Relaxation rate of a kinetically constrained three-state chain

In equilibrium the sites of an infinite chain independently hold 0, 1 or 2, with probabilities 1/2, 1/4 and 1/4. Site i is redrawn at rate 1 in the surroundings 0·0, 0·1, 1·2, 2·0, 2·1 and at rate 2 in the surroundings 1·0, 1·1 (the dot is site i), and is frozen otherwise. Bound the generator's gap Δ.

All bounds are rounded outwards (lower ones down, upper ones up). The percentage width comes from the printed bounds.

Minus the generator is H = Σhᵢ, where hᵢ = g(1 − average over site i), and the rate g depends on the context, which is written with a dot for that site. A site with 1 on its right is always mobile, so that string can spread to free any site, and only constants are invariant.

On 2 free sites (in parentheses) between fixed ones, the slowest blocks of H are
0(00,01,10,11,12,20,21)2 (and 1 more with this spectrum): [[2,0,−1,0,0,−1,0], [0,2,0,−1,0,0,−1], [−2,0,5,−1,−1,−1,0], [0,−2,−2,6,−1,0,−1], [0,0,−2,−1,3,0,0], [−2,0,−1,0,0,3,0], [0,−2,0,−1,0,0,3]]/4, characteristic polynomial x(x − 1)²(16x² − 32x + 13)(4x² − 8x + 1), eigenvalues 0, (2 − √3)/2, (4 − √3)/4, 1 (×2), (4 + √3)/4, …
1(00,01,02,10,11,12,20,21,22)2: [[4,0,0,−2,0,0,−2,0,0], [0,4,0,0,−2,0,0,−2,0], [0,0,2,0,0,−1,0,0,−1], [−4,0,0,8,−1,−1,−2,0,0], [0,−4,0,−2,9,−1,0,−2,0], [0,0,−2,−2,−1,6,0,0,−1], [−4,0,0,−2,0,0,6,0,0], [0,−4,0,0,−2,0,0,6,0], [0,0,−2,0,0,−1,0,0,3]]/4, characteristic polynomial x(x − 1)(x − 2)²(2x² − 6x + 1)(16x³ − 64x² + 65x − 8), eigenvalues 0, 0.142, (3 − √7)/2, 1, 1.47, …

Upper bounds. A test function Σₓe^(ikx)uₓ gives Δ ≤ f/S, its Dirichlet form over its variance, per site. Below, [w] is 1 where the string w occurs and 0 elsewhere. For u = [222] at k = 0, f sums probability × rate × |change|² over one direction of each move that contributes: 1(2→0)22 1/256 × 1/2 × 1; 1(2→1)22 1/256 × 1/4 × 1; 22(2→0)0 1/128 × 1/2 × 1; 22(2→0)1 1/256 × 1/2 × 1; 22(2→1)0 1/128 × 1/4 × 1; 22(2→1)1 1/256 × 1/4 × 1. S is the Fourier sum of the covariances at all distances. The best few distinct bounds from each length of string, with k the best multiple of π/2 or π/3 for each u:
u | mean | covariance at distance 0, 1, … | k | S | f | Δ ≤
[0] | 1/2 | 1/4 | 0 | 1/4 | 1/4 | 1
[02] | 1/8 | 7/64, −1/64 | π | 9/64 | 11/128 | 11/18
[22] | 1/16 | 15/256, 3/256 | 0 | 21/256 | 3/64 | 4/7
[022] | 1/32 | 31/1024, −1/1024, −1/1024 | π/2 | 33/1024 | 11/512 | 2/3
[222] | 1/64 | 63/4096, 15/4096, 3/4096 | 0 | 99/4096 | 3/256 | 16/33
Optimizing u on 1, 2, 3, 4, 5 sites (2, 6, 18, 54, 162 parameters, 0.1 s) gives Δ ≤ 1, 0.522, 0.378, 0.314, 0.279 at k = 0.

Lower bounds. Let εₘ be the least nonzero level of m consecutive terms with the worst fixed boundary. Terms more than 1 apart commute, so their products are ≥ 0, and ‖h‖ ≤ 2. Squaring the block and adding its translates, as Knabe did, then gives Δ ≥ (mεₘ − 2)/(m − 1), which no length below makes positive. More flexibly, a semidefinite program makes Σᵢⱼhᵢhⱼ/(m − |i − j|) − γΣhᵢ/m + Y⊗1 − 1⊗Y ≥ 0 on the block, where Y acts on the excited states of m − 1 terms, within each class of strings that they connect. Over all translates Y cancels and only distant products are missing, so H² ≥ γH and Δ ≥ γ.
m | largest matrix | εₘ ≥ | that boundary | unknowns in Y | γ | seconds
2 | 9 | 0.1339 | 0…2 | 21 | fails (≈ −0.30) | 0.02
3 | 27 | 0.0478 | 1…2 | 294 | 0.0124 | 0.09
4 | 81 | 0.0324 | 1…2 | 3057 | 0.0147 | 7
5 | 243 | 0.0257 | 1…2 | – | not run | 0.3

What mattered at m = 3. Each version of that inequality is limited by a worst block state (uncertified), whose products at distance 0, 1, … add up to about the best γ, in units of its energy. With Y = 0 it has 23, 63, 14% of its energy on successive terms, whereas Y forces equal shares.
version | % of its energy in the leading contexts | products by distance | γ
Y = 0 | 1·2: 77, 1·0: 17, 1·1: 5, the rest: 1 | 1.221, −1.751, 0.162 | none
no products beyond distance 1 | 1·2: 75, 0·1: 10, 1·1: 8, 2·1: 5, the rest: 2 | 1.079, −1.316 | none
full | 1·2: 82, 0·1: 6, 1·1: 5, 2·1: 3, the rest: 4 | 1.0506, −1.2071, 0.1689 | 0.0124

So 0.0147 ≤ Δ ≤ 0.279, a width of 95% of the upper bound.